Heat-bath dynamics of sequences of 4 letters with forbidden neighbours

Each site of an infinite chain holds one of a, b, c, d. There may be no string bd, cc, db, dc or dd. All allowed configurations have equal weight. At rate 1 each site is redrawn given all the others. Bound the generator's gap Δ in equilibrium.

All bounds are rounded outwards (lower ones down, upper ones up). The percentage width comes from the printed bounds, as does the percentage after “at least”, which is rounded down.

Minus the generator is H = Σhᵢ, with projectors hᵢ = 1 − (conditional average over site i). In each context, with a dot for that site, the odds of a:b:c:d are
1:1:1:1 in a·a
1:1:1:0 in a·b b·a b·b
1:1:0:0 in a·c b·c c·b c·c
1:0:1:0 in a·d b·d
1:1:0:1 in c·a
Elsewhere its value is forced.
The moves connect all fillings of 2 or more sites, so only constants are invariant.

Path coupling gives Δ ≥ κ if a one-site difference between two copies always heals faster, by κ, than it spreads. The same update rule extends to forbidden configurations, so the copies may pass through those. The difference heals at rate 1, and spreads at the total variation by which it shifts a neighbour's law. When the site beyond is a, b, c, d, that is:
difference | left | right | worst total
a/b | 1/4, 0, 1/3, 0 | 1/4, 0, 0, 0 | 7/12
a/c | 1/2, 1/3, 1/3, 0 | 1/4, 1/3, 0, 1/2 | 1
a/d | 1/2, 1/3, 2/3, 0 | 3/4, 2/3, 1/2, 1/2 | 17/12
b/c | 1/3, 1/3, 0, 0 | 1/3, 1/3, 0, 1/2 | 5/6
b/d | 1/3, 1/3, 1/2, 0 | 2/3, 2/3, 1/2, 1/2 | 7/6
c/d | 1/2, 1/2, 1/2, 0 | 2/3, 1/2, 1/2, 0 | 7/6
So κ = 1 − 17/12 = −5/12, which fails.

H² is H plus anticommutators, and only nearby ones can be negative. They obey {hᵢ,hⱼ} ≥ −c(hᵢ + hⱼ), with c the largest canonical correlation below 1 between the two sites, given the rest. The leading cases, one for each nonzero value:
context | joint weights | c²
a··a | [[1,1,1,1], [1,1,1,0], [1,1,0,1], [1,0,0,0]] | (6x − 1)(288x² − 58x + 1) = 0, x = (29 + √553)/288
a··b | [[1,1,1,0], [1,1,1,0], [1,1,0,0], [1,0,0,0]] | 72x² − 19x + 1 = 0, x = (19 + √73)/144
a··c | [[1,1,0,0], [1,1,0,0], [1,1,0,0], [1,0,0,0]] | 1/8
a··d | [[1,0,1,0], [1,0,1,0], [1,0,0,0], [1,0,0,0]] | 1/4
b··a | [[1,1,1,1], [1,1,1,0], [1,1,0,1], [0,0,0,0]] | (36x − 1)(6x − 1) = 0, x = 1/6
b··b | [[1,1,1,0], [1,1,1,0], [1,1,0,0], [0,0,0,0]] | 1/9
c··b | [[1,1,1,0], [1,1,1,0], [0,0,0,0], [1,0,0,0]] | 2/9
So c ≤ 1/2: H² ≥ (1 − 2c)H just fails.

The transfer matrix on a, b, c, d is [[1,1,1,1], [1,1,1,0], [1,1,0,1], [1,0,0,0]]. From x⁴ − 2x³ − 3x² + 1 = 0 its top eigenvalue is 2.971, with left vector (1, 0.8175, 0.6116, 0.5424) and right (1, 0.8867, 0.7482, 0.3365). Unrounded, these give P(aa) = 0.1423, P(ab) = 0.1262, P(ac) = 0.1065, P(ad) = 0.0479, P(ba) = 0.1163, P(bb) = 0.1031, P(bc) = 0.0870, P(ca) = 0.0870, P(cb) = 0.0772, P(cd) = 0.0293, P(da) = 0.0772.

Upper bounds. A test function Σₓe^(ikx)uₓ gives Δ ≤ f/S, its Dirichlet form over its variance, per site. Below, [w] is 1 where the string w occurs and 0 elsewhere. For u = [a] − [d] at k = π, f sums probability × rate × |change|² over one direction of each move that contributes: (b→a)c 0.087033 × 1/2 × 1; (c→a)b 0.077176 × 1/3 × 1; (c→a)d 0.029289 × 1/2 × 1; a(b→a)a 0.047887 × 1/4 × 1; a(b→a)b 0.042463 × 1/3 × 1; a(c→a)a 0.047887 × 1/4 × 1; a(d→a) 0.047887 × 1/4 × 4; a(d→b) 0.047887 × 1/4 × 1; a(d→c) 0.047887 × 1/4 × 1; b(b→a)a 0.039146 × 1/3 × 1; b(b→a)b 0.034713 × 1/3 × 1; b(c→a)a 0.039146 × 1/3 × 1; c(b→a)a 0.029289 × 1/3 × 1; c(b→a)b 0.025972 × 1/2 × 1; c(d→a) 0.029289 × 1/3 × 4; c(d→b) 0.029289 × 1/3 × 1. S is the Fourier sum of the covariances at all distances, and both come from unrounded values. The best few distinct bounds from each length of string, with k the best multiple of π/2 or π/3 for each u:
u | mean | covariance at distance 0, 1, … | k | S | f | Δ ≤
[c] | 0.193 | 0.156, −0.0374, 0.00639 | π | 0.24397 | 0.12811 | 0.526
[a] − [c] | 0.229 | 0.564, −0.104, 0.0233 | π | 0.819 | 0.463 | 0.566
[a] − [d] | 0.346 | 0.381, −0.102, 0.0226 | π | 0.6377 | 0.3030 | 0.476
[c] − [d] | 0.116 | 0.257, −0.0428, 0.00975 | π | 0.3620 | 0.2075 | 0.574
[ad] | 0.0479 | 0.0456, −0.00229, 0.00313 | π | 0.05774 | 0.05056 | 0.876
[da] | 0.0772 | 0.0712, −0.00596, 0.00278 | π | 0.08869 | 0.05544 | 0.626
Optimizing u on 2, 3, 4, 5 sites (7, 22, 65, 193 parameters, 0.2 s) gives Δ ≤ 0.446, 0.4313, 0.4310, 0.4310 at k = 7π/8.

Lower bounds. Let εₘ be the least nonzero level of m consecutive terms with the worst fixed boundary. Terms more than 1 apart commute, so their products are ≥ 0, and ‖h‖ ≤ 1. Squaring the block and adding its translates, as Knabe did, then gives Δ ≥ (mεₘ − 1)/(m − 1). Gosset and Mozgunov's weights j(m + 1 − j) on the terms give (35/32)(ε₅ − 1/7) at m = 5. A semidefinite program also finds a γ for which H² − γH splits into positive m-term pieces and positive distant products, so Δ ≥ γ.
m | largest matrix | εₘ ≥ | that boundary | Knabe | Gosset–Mozgunov | unknowns in the program | γ | seconds
2 | 11 | 1/2 | a…d | none | none | 24 | 0.225 | 0.09
3 | 33 | 0.4471 | c…d | 0.170 | 0.204 | 305 | 0.415 | 0.2
4 | 98 | 0.4512 | c…d | 0.268 | 0.299 | 2977 | 0.4294 | 7
5 | 291 | 0.4481 | a…d | 0.310 | 0.333 | – | not run | 0.2

So 0.4294 ≤ Δ ≤ 0.4310, a width of 0.37% of the upper bound. The level ε₅ exceeds Δ by at least 3.9%.